# A lower bound from local energies: one N–N π bond and two lone pairs of triazene

Triazene (H₃N₃, SMILES NN=N, with its heavy atoms numbered from the left). Bond lengths in Å: N2–N3 1.22. We keep 6 electrons in 4 atom-centred combinations of RHF/6-31G orbitals, and freeze the other 18. They are 1 = sp(N2), 2 = p(N2), 3 = p(N3), 4 = p(N1). Only the Coulomb integrals (pp|qq) and the larger exchange integrals (pq|pq) are kept, and the mean field of the others is included in h. Off-diagonal elements of h that are smaller than 20 millihartree are dropped.

H = Σ h_pq E_pq + ½ Σ (pq|rs) (E_pq E_rs − δ_qr E_ps), where E_pq = a†_p↑ a_q↑ + a†_p↓ a_q↓. It is defined by these rounded integrals, in units of 5 millihartree, with h_pq = h_qp and (pq|rs) = (qp|rs) = (rs|pq). Any others are zero.
h11 = −592, h22 = −570, h33 = −410, h44 = −456, h23 = −35, h24 = −28
(11|11) = 158, (11|22) = 132, (11|33) = 66, (11|44) = 63, (22|22) = 151, (22|33) = 74, (22|44) = 69, (33|33) = 143, (33|44) = 45, (44|44) = 136
(12|12) = 16

Proved bounds are rounded outwards, and the gaps between them come from the printed numbers. Means, estimates and other approximate numbers below are rounded one at a time, so a list of them can miss its exact total in the last digit, and one that shows as zero may just be small. The bounds and gains that are used to compare choices come from unrounded coefficients, so a proof with rounded ones can differ from them. Choices that are combined are tuned again together, so their gains do not simply add.

The aim is to bound the lowest energy E with three up and three down electrons from below, using only a guess at the sizes of the ground state's amplitudes.

## A trial state

For an upper bound use a Gutzwiller state ψ. Start from the determinant with these molecular orbitals, given as unnormalized combinations of orbitals 1 to 4:
two electrons in each of (1, 0, 0, 0), (0, 3, 5, 0) and (0, 3, −3, 20)
Expand it in occupations of the original orbitals, and multiply each term by g_p for every doubly occupied p, with g = (1, 0.9, 0.4, 0.6).
Let z1 be the number of electrons in orbital 1 minus one, m1 its up electrons minus its down electrons, and so on. Summing exactly over the determinants of ψ gives, after rounding,
⟨z⟩ ≈ (1.00, 0.03, 0.10, 0.87)
⟨z²⟩ ≈ (1.00, 0.32, 0.28, 0.87)
The off-diagonal elements of h contribute −77.79 to its energy and the rest of H −1823.86, both rounded up, so E ≤ −1901.65.

## One square for each pair of determinants

Choose any positive number u_I for each determinant I. If H connects I and J by the element t, take the vector v = u_J |I⟩ ± u_I |J⟩, with the sign of t. The nonnegative operator |t| v v†/(u_I u_J) has that same element, and has |t| u_J/u_I and |t| u_I/u_J on its diagonal. Subtracting one of these for every such pair leaves a diagonal operator, with the values
e_I = H_II − Σ_J |H_IJ| u_J/u_I, summed over J ≠ I.
So E is at least the lowest of these local energies, which is Barta's inequality. The off-diagonal elements of H are the h_pq, for an electron that moves between p and q, and the exchange integrals (pq|pq), for two opposite spins that change places or a pair that moves. Measure the local energies from −1848, the lowest H_II, and write a determinant by what each orbital holds.

Taking every u = 1 gives Gershgorin's bound.

The lowest local energies are those of these determinants, and of any with the same sum:
|2↑↓2⟩: 0 − 2·35 − 28 = −98
|2↑2↓⟩: 64 − 2·28 − 35 = −27
|2022⟩: 65 − 2·35 − 2·28 − 16 = −77
So E ≥ −1848 − 98 = −1946. The mean local energy, weighted by u², is about 7.88.
That mean is the energy of u itself when the signs are ignored, so no choice of u can give a bound above it.

## Improving the guess

Raising u for a determinant raises its own local energy and lowers its neighbours'. So u should grow where the local energy is lowest. Take u to be a product of factors g^f, like a Jastrow factor, where each f is a simple function of the occupations. These are the families to try:
- each orbital's charge: z1, z2, z3, z4
- Gutzwiller factors: z1², z2², z3², z4²
- spins across the strong hops: m2 m3, m2 m4
- charges across the strong hops: z2 z3, z2 z4
- both ends of a strong hop charged: z2² z3², z2² z4²
- other pairs of charges: z1 z2, z1 z3, z1 z4, z3 z4
- other coupled spins: m1 m2
A family is promising if it accounts for much of the variation in the local energy. So each round shows the share of its variance, weighted by u², that a least-squares fit gains from the family. But the bound depends only on the lowest local energies, so a family helps only if it tells those determinants from their neighbours. The last column is the lowest local energy with that family added, when all the g are tuned to make it highest (computed, not proved). We take the best by that column, for up to four rounds. After each choice we tune the g with a preference for values near 1, round them, and then adjust them in steps of 0.01 to raise the bound. That preference, as well as the rounding, can leave the bound below the value in the table.

## Round 1

| family | share of the variance | lowest local energy |
| --- | --- | --- |
| each orbital's charge | 80% | −78.2 |
| Gutzwiller factors | 54% | −67.3 |
| spins across the strong hops | 39% | −76.7 |
| charges across the strong hops | 54% | −78.1 |
| both ends of a strong hop charged | 36% | −91.0 |
| other pairs of charges | 83% | −78.1 |
| other coupled spins | 0% | −98.0 |

Take Gutzwiller factors. Tuning, rounding and adjusting the g gives
u = 0.82^(z2²) · 2.24^(z4²)

The lowest local energies are those of these determinants, and of any with the same sum, where the ratios are shown rounded:
|2↑↓2⟩: 0 − 70·0.820 − 28·0.366 ≈ −67.65
|22↑↓⟩: 52 − 28·2.7317 − 35·1.2195 ≈ −67.17
|2↑2↓⟩: 64 − 56·1.8368 − 35·0.8200 ≈ −67.56
So E ≥ −1848 − 67.65 = −1915.65. The mean local energy, weighted by u², is about 5.99.

## Round 2

| family | share of the variance | lowest local energy |
| --- | --- | --- |
| each orbital's charge | 53% | −54.0 |
| spins across the strong hops | 1% | −67.3 |
| charges across the strong hops | 47% | −54.8 |
| both ends of a strong hop charged | 1% | −67.3 |
| other pairs of charges | 50% | −54.0 |
| other coupled spins | 0% | −67.3 |

Take each orbital's charge. Tuning, rounding and adjusting the g gives
u = 0.95^(z2²) · 0.65^(z3²) · 0.78^(z4²) · 1.78^(z1) · 0.52^(z2) · 0.62^(z3) · 1.73^(z4)

The lowest local energies are those of these determinants, and of any with the same sum, where the ratios are shown rounded:
|2↑2↓⟩: 64 − 28·2.4653 − 35·1.2258 − 28·0.2227 ≈ −54.17
|2022⟩: 65 − 70·1.358 − 56·0.406 − 16·0.085 ≈ −54.16
|2202⟩: 81 − 70·1.9309 ≈ −54.16
So E ≥ −1848 − 54.17 = −1902.17. The mean local energy, weighted by u², is about −48.93.

## Round 3

| family | share of the variance | lowest local energy |
| --- | --- | --- |
| spins across the strong hops | 1% | −54.0 |
| charges across the strong hops | 1% | −54.0 |
| both ends of a strong hop charged | 1% | −54.0 |
| other pairs of charges | 1% | −54.0 |
| other coupled spins | 1% | −54.0 |

None of these beats the previous table's best by more than 2 millihartree, so stop.

## Where the slack is

The bound is about 0.52 below the upper bound. In ψ the squares account for 0.38 of that, and local energies above the lowest for 0.13. Rounding accounts for the remaining 0.01. A perfect u would give about −1902.01 (computed, not proved), which is the lowest energy if every off-diagonal element of H is made negative. That is E itself, to these digits, so the fermions' signs cost nothing here.

## Result

So −1902.17 ≤ E ≤ −1901.65 is proved for this Hamiltonian. The window is 0.52 wide (about 2.6 millihartree). Diagonalizing in floating point gives E ≈ −1902.01, which isn't part of the proof.